The third electron miniband of a GaAs/AlGaAs superlattice with eight layers in 32.7 nm

At zero in-plane momentum, an electron's envelope u(z) has H = −(d/dz) p (d/dz) + V, with p = (38.1/m) meV nm² for a relative mass m. These model layers repeat without end:

layer | material | d (nm) | V (meV) | m
1 | Al0.3Ga0.7As | 3 | 250 | 0.092
2 | GaAs | 7 | 0 | 0.067
3 | Al0.3Ga0.7As | 1.2 | 250 | 0.092
4 | GaAs | 5 | 0 | 0.067
5 | Al0.3Ga0.7As | 2.5 | 250 | 0.092
6 | GaAs | 5 | 0 | 0.067
7 | Al0.3Ga0.7As | 3 | 250 | 0.092
8 | GaAs | 6 | 0 | 0.067

Enclose miniband 3 for all Bloch vectors, in meV.

All bounds are rounded outwards (lower ones down, upper ones up). Widths, gaps and percentages come from the printed bounds.

A free (Neumann) cut lets u jump, so it can only lower the levels. A hard (Dirichlet) one forces u = 0, and can only raise them. Neither leaves any dependence on the Bloch vector. Cutting all eight interfaces leaves boxes with levels V + p(jπ/d)², from j = 0 if free and j = 1 if hard. Here p ≈ 414.13, 568.7, 414.13, 568.7, 414.13, 568.7, 414.13, 568.7 and pπ²/d² ≈ 454.1, 114.5, 2838, 224.5, 654.0, 224.5, 454.1, 155.9. Rounded outwards, the free levels start 0, 0, 0, 0 and the hard ones 115, 156, 225, 225.

Cutting through the middles of layers 1, 3, 5 and 7 leaves four wells.

between layers | lowest free levels ≥ | lowest hard levels ≤
1 and 3 | 35.1, 158.3 | 66.3, 267.2
3 and 5 | 49.4, 235.1 | 112.5
5 and 7 | 61.7 | 93.7, 381.2
7 and 1 | 52.3, 199.1 | 71.2, 288.3

Sorted, these put miniband 3 in [52.3, 93.7] and miniband 4 above 61.7, which doesn't separate them.

Each level is certified by a count. A layer's solution with end values u and w gives ⟨H − E⟩ = a(u² + w²) − 2buw, where q = √(|E − V|/p), a = pq cot qd and b = pq/sin qd (hyperbolic if E < V). Adding these forms gives an exact Schur complement, a cyclic matrix in which neighbouring interfaces couple by −b (the last by +b if u is antiperiodic). So the levels below E number Σ ⌊qd/π⌋, over layers with E > V, plus that matrix's negative pivots (Wittrick–Williams).

By Floquet theory the bottom of miniband 3 is the third periodic level. At E = 70.7, with p and q unrounded in the later columns:

layer | E − V | q | qd | a | b
1 | −179.3 | 0.6580 | 1.974 | 283.22 | 77.19
2 | 70.7 | 0.3526 | 2.468 | −251.34 | 321.52
3 | −179.3 | 0.6580 | 0.790 | 414.01 | 311.70
4 | 70.7 | 0.3526 | 1.763 | −39.02 | 204.27
5 | −179.3 | 0.6580 | 1.645 | 293.58 | 109.26
6 | 70.7 | 0.3526 | 1.763 | −39.02 | 204.27
7 | −179.3 | 0.6580 | 1.974 | 283.22 | 77.19
8 | 70.7 | 0.3526 | 2.116 | −121.51 | 234.45

From the interface before layer 1, the diagonal is 161.71, 31.88, 162.67, 374.99, 254.56, 254.56, 244.20, 161.71 and the corner entry −234.45. These rounded entries have pivots 162, −5.0, 20981, 370, 142, 170, −0.63, 569, of the same signs as the exact ones, so the count is 0 + 2 = 2 and the bottom is above 70.7.

The top of miniband 3 is the third antiperiodic level. At E = 73.7:

layer | E − V | q | qd | a | b
1 | −176.3 | 0.6525 | 1.957 | 281.20 | 77.87
2 | 73.7 | 0.3600 | 2.520 | −285.82 | 351.57
3 | −176.3 | 0.6525 | 0.783 | 412.91 | 312.22
4 | 73.7 | 0.3600 | 1.800 | −47.77 | 210.22
5 | −176.3 | 0.6525 | 1.631 | 291.73 | 109.97
6 | 73.7 | 0.3600 | 1.800 | −47.77 | 210.22
7 | −176.3 | 0.6525 | 1.957 | 281.20 | 77.87
8 | 73.7 | 0.3600 | 2.160 | −136.84 | 246.24

From the interface before layer 1, the diagonal is 144.36, −4.62, 127.09, 365.14, 243.96, 243.96, 233.43, 144.36 and the corner entry 246.24. These rounded entries have pivots 144, −46.6, 2778, 330, 110, 134, −96.2, −5.6, of the same signs as the exact ones, so the count is 0 + 3 = 3 and the top is below 73.7.

Bisecting on the same count gives the levels for each choice of cut:

cut at | bottom ≥ | top ≤ | excess over the last row's width | time
every interface | 0 | 225 | 7659% | –
every barrier | 52.3 | 93.7 | 1328% | 1.8 s
middle of layer 1 only | 70.70 | 73.73 | 4.5% | 0.3 s on average
middle of layer 2 only | 61.7 | 83.1 | 638% | –
middle of layer 3 only | 60.2 | 74.2 | 383% | –
middle of layer 4 only | 65.8 | 77.4 | 300% | –
middle of layer 5 only | 69.6 | 86.5 | 483% | –
middle of layer 6 only | 67.9 | 81.8 | 379% | –
middle of layer 7 only | 66.40 | 74.37 | 175% | –
middle of layer 8 only | 61.2 | 87.8 | 817% | –
no cut | 70.76 | 73.66 | – | 0.4 s

The free cut in layer 3 loses about 11 at the bottom. Adding γu² just after it and subtracting γu² just before it changes nothing in the uncut crystal, but makes the bound 69.02 at γ = 310, 70.76 at γ = 630 and 68.12 at γ = 1300 meV nm. These γ are chosen from the uncut crystal's edge state, as about half, once and twice its p(du/dz)/u ≈ 626 there.

With no cut, the bottom is also at most 70.77 and the top at least 73.65, so the width lies in [2.88, 2.90]. Miniband 2 ends in [60.12, 60.13], so the gap below lies in [10.63, 10.65]. Miniband 4 starts in [87.84, 87.85], so the gap above lies in [14.18, 14.20].